A particle in a polyomino of 17 squares

· A · · B C ·
· D E F G H I
J K L M N · ·
· O · P Q · ·

A to Q are unit squares. Bound the lowest eigenvalue λ of the continuum −∇² in the lettered region, with ψ = 0 on its walls. Where is the coarse lower bound's slack?

Bounds are rounded outwards (lower ones down, upper ones up). Gaps come from the printed bounds.

Enlarging the region lowers λ, so the enclosing 7×4 box gives λ ≥ π²(1/49 + 1/16) ≥ 0.8182. Rounding it into a disc of the same area 17 also lowers it (Faber–Krahn), so λ ≥ 2.4048²π/17 ≥ 1.068. Along a wall-to-wall chord of length ℓ, the kinetic energy is at least π²/ℓ² per unit probability. Summed over the axis-parallel chords through a point, 1/ℓ² is 1/36 + 1/16 = 13/144 in D and G; 1/25 + 1/16 = 41/400 in K and N; 1/36 + 1/9 = 5/36 in F; 1/25 + 1/9 = 34/225 in M; 1/36 + 1/4 = 5/18 in E and H; 1/25 + 1/4 = 29/100 in L; and no less in A, B, C, I, J, O, P and Q. So λ ≥ 13π²/144 ≥ 0.8910.

The inscribed 4×2 rectangle DEFGKLMN gives λ ≤ 5π²/16 ≤ 3.085. A better trial state mixes the normalized ground states of three rectangles, each extended by zero: u₁ on DEFGKLMN (4×2, level 3.085), u₂ on FGMNPQ (2×3, level 3.565) and u₃ on BCGH (2×2, level 4.935). Where they overlap, (∫uᵢuⱼ, ∫∇uᵢ·∇uⱼ) is (0.486, 0.834) for u₁u₂; (0.0395, −0.250) for u₁u₃; (0.0593, −0.353) for u₂u₃. These are rounded to the safe side, and ψ = 10u₁ + 7u₂ + 3u₃ has ∫ψ² ≥ 230.9006 and ∫|∇ψ|² ≤ 614.534, so λ ≤ 2.662.

Hersch's method gives each shared edge its own number p, and adds p∫ψ² over that edge to the energy on one side and −p∫ψ² on the other, which changes nothing in total. Each square then separates into intervals with these Robin coefficients at their ends (∞ at walls), and λ is at least the lowest square's level. The table gives each interval's two coefficients and its ground state, with rounded constants and coordinates measured within the square, and adds up the exact levels, each rounded down.

square | x ends: ground state | y ends: ground state | level ≥
A | (∞, ∞): sin(πx) | (−2.8, ∞): sinh(2.78(1−y)) | 9.869 − 7.720 = 2.149
B | (∞, 0.5): sin(1.84x) | (−1.3, ∞): sinh(0.978(1−y)) | 3.373 − 0.956 = 2.417
C | (−0.5, ∞): sin(1.17(1−x)) | (−0.7, ∞): sin(0.921(1−y)) | 1.358 + 0.847 = 2.205
D | (∞, −0.5): sin(1.17x) | (−0.3, 2.8): sin(0.938(1−y) + 0.32) | 1.358 + 0.879 = 2.237
E | (0.5, −0.2): cos(0.426x − 0.86) | (−0.2, ∞): sin(1.43(1−y)) | 0.181 + 2.050 = 2.231
F | (0.2, −0.1): cos(0.278x − 0.62) | (−0.2, ∞): sin(1.43(1−y)) | 0.077 + 2.050 = 2.127
G | (0.1, 1.3): cos(1.01x − 0.099) | (0.2, 1.3): cos(1.07y − 0.19) | 1.018 + 1.140 = 2.158
H | (−1.3, 2.8): sinh(1.21(1−x) + 0.46) | (∞, 0.7): sin(1.92y) | −1.469 + 3.687 = 2.218
I | (−2.8, ∞): sinh(2.78(1−x)) | (∞, ∞): sin(πy) | −7.720 + 9.869 = 2.149
J | (∞, −2.8): sinh(2.78x) | (∞, ∞): sin(πy) | −7.720 + 9.869 = 2.149
K | (2.8, −0.6): sin(0.545x + 0.19) | (2.8, 0.3): sin(1.34y + 0.45) | 0.297 + 1.804 = 2.101
L | (0.6, −0.8): cosh(0.852x + 0.88) | (∞, 0.2): sin(1.69y) | −0.727 + 2.851 = 2.124
M | (0.8, 0.3): cos(0.981x − 0.68) | (1.3, 0.2): cos(1.07y − 0.88) | 0.962 + 1.140 = 2.102
N | (−0.3, ∞): sin(1.35(1−x)) | (0.7, −0.2): cos(0.555y − 0.90) | 1.829 + 0.307 = 2.136
O | (∞, ∞): sin(πx) | (∞, −2.8): sinh(2.78y) | 9.869 − 7.720 = 2.149
P | (∞, 0.5): sin(1.84x) | (∞, −1.3): sinh(0.978y) | 3.373 − 0.956 = 2.417
Q | (−0.5, ∞): sin(1.17(1−x)) | (∞, −0.7): sin(0.921y) | 1.358 + 0.847 = 2.205

Hence λ ≥ 2.101, set by K. Subdividing tightens this. Each row below uses the optimal p on its grid for the lower bound, and Rayleigh–Ritz with piecewise biquadratic functions for the upper one. Graded parts grow as 1:3:5:… from both ends.

parts per side | numbers p | functions | lower | upper | gap/upper | time
1 | 21 | 43 | 2.159 | 2.419 | 11% | 10 ms
2 equal | 110 | 221 | 2.261 | 2.392 | 5.5% | 30 ms
4 equal | 492 | 985 | 2.322 | 2.382 | 2.5% | 60 ms
8 equal | 2072 | 4145 | 2.351 | 2.378 | 1.1% | 0.2 s
8 graded | 2072 | 4145 | 2.361 | 2.376 | 0.63% | 0.2 s
16 graded | 8496 | 16993 | 2.3710 | 2.3750 | 0.17% | 1.2 s

The certificate's 2.101 closes 79% of the gap between Faber–Krahn's 1.068 and the upper bound 2.3750.

With undivided squares, the best p makes all 17 levels equal, and their Lagrange multipliers act as probabilities. On the best trial state the 17 inequalities have a total slack of 2.3750 − 2.159 ≈ 0.22. The shares, uncertified, are:

square | multiplier | trial probability | slack
M | 26.7% | 27.9% | 27.4%
F | 14.4% | 16.0% | 3.2%
N | 11.8% | 12.7% | 2.8%
L | 9.8% | 10.6% | 4.9%
G | 13.1% | 10.3% | 40.3%
E | 8.2% | 9.2% | 0.7%
P | 3.7% | 3.6% | 4.2%
Q | 2.6% | 2.6% | 0.4%
K | 2.4% | 2.5% | 5.8%
D | 2.0% | 2.0% | 3.0%
H | 2.0% | 1.0% | 3.1%
B | 1.8% | 0.9% | 3.0%
C | 1.2% | 0.5% | 0.1%
the other four together | 0.3% | 0.2% | 1.1%